Power iteration with two-sided bounds for two electrons on a strip of three triangles

The bonds ⟨ij⟩ are 1–2, 1–3, 2–3, 2–4, 3–4, 3–5, 4–5. An up and a down electron hop with amplitude −t, and have energy U on the same site and V on bonded sites. Enclose the lowest eigenvalue E₀ for
  (a) t = 1; U = 3; V = −4
  (b) t = 2; U = 3; V = −4
  (c) t = 1; U = 4; V = 2

Bounds are rounded outwards (lower ones down, upper ones up). Percentages come from the rounded numbers as printed.

(a) Let ψ depend on the particles' sites, in the order named. No off-diagonal element is positive, so by Perron–Frobenius some ground state is nonnegative and has every symmetry. Up to the site permutation (1 5)(2 4), and exchanging the electrons, the amplitudes (with their weights) are ψ₁ on [1,1] (2), ψ₂ on [1,2] (4), ψ₃ on [1,3] (4), ψ₄ on [1,4] (4), ψ₅ on [1,5] (2), ψ₆ on [2,2] (2), ψ₇ on [2,3] (4), ψ₈ on [2,4] (2), ψ₉ on [3,3] (1). The weight w counts the configurations that share an amplitude. H is symmetric for the squared norm Σ wψ², and ⟨H⟩ = Σ wψ(Hψ)/Σ wψ². On the amplitudes, H acts as
  (Hψ)₁ = 3ψ₁ − 2ψ₂ − 2ψ₃
  (Hψ)₂ = −ψ₁ − 4ψ₂ − ψ₃ − ψ₄ − ψ₆ − ψ₇
  (Hψ)₃ = −ψ₁ − ψ₂ − 4ψ₃ − ψ₄ − ψ₅ − ψ₇ − ψ₉
  (Hψ)₄ = −ψ₂ − ψ₃ − ψ₅ − ψ₇ − ψ₈
  (Hψ)₅ = −2ψ₃ − 2ψ₄
  (Hψ)₆ = −2ψ₂ + 3ψ₆ − 2ψ₇ − 2ψ₈
  (Hψ)₇ = −ψ₂ − ψ₃ − ψ₄ − ψ₆ − 5ψ₇ − ψ₈ − ψ₉
  (Hψ)₈ = −2ψ₄ − 2ψ₆ − 2ψ₇ − 4ψ₈
  (Hψ)₉ = −4ψ₃ − 4ψ₇ + 3ψ₉

For any positive ψ, E₀ lies between the least and the greatest ratio Hψ/ψ (Collatz–Wielandt), taken entry by entry. A well-chosen constant minus H amplifies the ground state. Apply 2 − H repeatedly, removing common factors. Each row gives valid bounds, rounded outwards, with the first entry that sets each, and the best are kept:
ψ | Hψ | least ratio | greatest ratio
(1, 1, 1, 1, 1, 1, 1, 1, 1) | (−1, −9, −10, −5, −4, −3, −11, −10, −5) | −11.0000 (ψ₇) | −1.0000 (ψ₁)
(3, 11, 12, 7, 6, 5, 13, 12, 7) | (−37, −84, −95, −54, −38, −57, −119, −98, −79) | −12.3334 (ψ₁) | −6.3333 (ψ₅)
(43, 106, 119, 68, 50, 67, 145, 122, 93) | (−321, −866, −981, −542, −374, −545, −1300, −1048, −777) | −8.9656 (ψ₇) | −7.4651 (ψ₁)
The last ψ has ⟨H⟩ = (−27606 − 367184 − 466956 − 147424 − 37400 − 73030 − 754000 − 255712 − 72261)/(3698 + 44944 + 56644 + 18496 + 5000 + 8978 + 84100 + 29768 + 8649) ≤ −8.4585.

Hence −8.9656 ≤ E₀ ≤ −8.4585, a gap of 11% of the trial energy's depth below the best unsymmetrized configuration (at −4). Numerically (uncertified) E₀ ≈ −8.4932, so the lower bound has 93% of the slack.

(b) Now
  (Hψ)₁ = 3ψ₁ − 4ψ₂ − 4ψ₃
  (Hψ)₂ = −2ψ₁ − 4ψ₂ − 2ψ₃ − 2ψ₄ − 2ψ₆ − 2ψ₇
  (Hψ)₃ = −2ψ₁ − 2ψ₂ − 4ψ₃ − 2ψ₄ − 2ψ₅ − 2ψ₇ − 2ψ₉
  (Hψ)₄ = −2ψ₂ − 2ψ₃ − 2ψ₅ − 2ψ₇ − 2ψ₈
  (Hψ)₅ = −4ψ₃ − 4ψ₄
  (Hψ)₆ = −4ψ₂ + 3ψ₆ − 4ψ₇ − 4ψ₈
  (Hψ)₇ = −2ψ₂ − 2ψ₃ − 2ψ₄ − 2ψ₆ − 6ψ₇ − 2ψ₈ − 2ψ₉
  (Hψ)₈ = −4ψ₄ − 4ψ₆ − 4ψ₇ − 4ψ₈
  (Hψ)₉ = −8ψ₃ − 8ψ₇ + 3ψ₉

Apply 3 − H repeatedly:
ψ | Hψ | least ratio | greatest ratio
(1, 1, 1, 1, 1, 1, 1, 1, 1) | (−5, −14, −16, −10, −8, −9, −18, −16, −13) | −18.0000 (ψ₇) | −5.0000 (ψ₁)
(8, 17, 19, 13, 11, 12, 21, 19, 16) | (−120, −214, −248, −174, −128, −192, −318, −260, −272) | −17.0000 (ψ₉) | −11.6363 (ψ₅)
(144, 265, 305, 213, 161, 228, 381, 317, 320) | (−1848, −3602, −4188, −2858, −2072, −3168, −5582, −4556, −4528) | −14.6510 (ψ₇) | −12.8333 (ψ₁)
The last ψ has ⟨H⟩ = −26850944/1915780 ≤ −14.0156.

Hence −14.6510 ≤ E₀ ≤ −14.0156, a gap of 6.3% of the trial energy's depth below the best unsymmetrized configuration (at −4). Numerically E₀ ≈ −14.0471, so the lower bound has 95% of the slack.

(c) Now
  (Hψ)₁ = 4ψ₁ − 2ψ₂ − 2ψ₃
  (Hψ)₂ = −ψ₁ + 2ψ₂ − ψ₃ − ψ₄ − ψ₆ − ψ₇
  (Hψ)₃ = −ψ₁ − ψ₂ + 2ψ₃ − ψ₄ − ψ₅ − ψ₇ − ψ₉
  (Hψ)₄ = −ψ₂ − ψ₃ − ψ₅ − ψ₇ − ψ₈
  (Hψ)₅ = −2ψ₃ − 2ψ₄
  (Hψ)₆ = −2ψ₂ + 4ψ₆ − 2ψ₇ − 2ψ₈
  (Hψ)₇ = −ψ₂ − ψ₃ − ψ₄ − ψ₆ + ψ₇ − ψ₈ − ψ₉
  (Hψ)₈ = −2ψ₄ − 2ψ₆ − 2ψ₇ + 2ψ₈
  (Hψ)₉ = −4ψ₃ − 4ψ₇ + 4ψ₉

Apply 4 − H repeatedly:
ψ | Hψ | least ratio | greatest ratio
(1, 1, 1, 1, 1, 1, 1, 1, 1) | (0, −3, −4, −5, −4, −2, −5, −4, −4) | −5.0000 (ψ₄) | 0.0000 (ψ₁)
(4, 7, 8, 9, 8, 6, 9, 8, 8) | (−14, −22, −29, −40, −34, −24, −37, −32, −36) | −4.5000 (ψ₉) | −3.1428 (ψ₂)
(30, 50, 61, 76, 66, 48, 73, 64, 68) | (−102, −188, −241, −314, −274, −182, −294, −266, −264) | −4.1563 (ψ₈) | −3.4000 (ψ₁)
(222, 388, 485, 618, 538, 374, 586, 522, 536) | (−858, −1509, −1918, −2519, −2206, −1496, −2337, −2112, −2140) | −4.1004 (ψ₅) | −3.8648 (ψ₁)
The last ψ has ⟨H⟩ = −24993368/6233828 ≤ −4.0093.

Hence −4.1004 ≤ E₀ ≤ −4.0093, a gap of 2.3% of the trial energy's depth below the best unsymmetrized configuration (at 0). Numerically E₀ ≈ −4.0103, so the lower bound has 99% of the slack.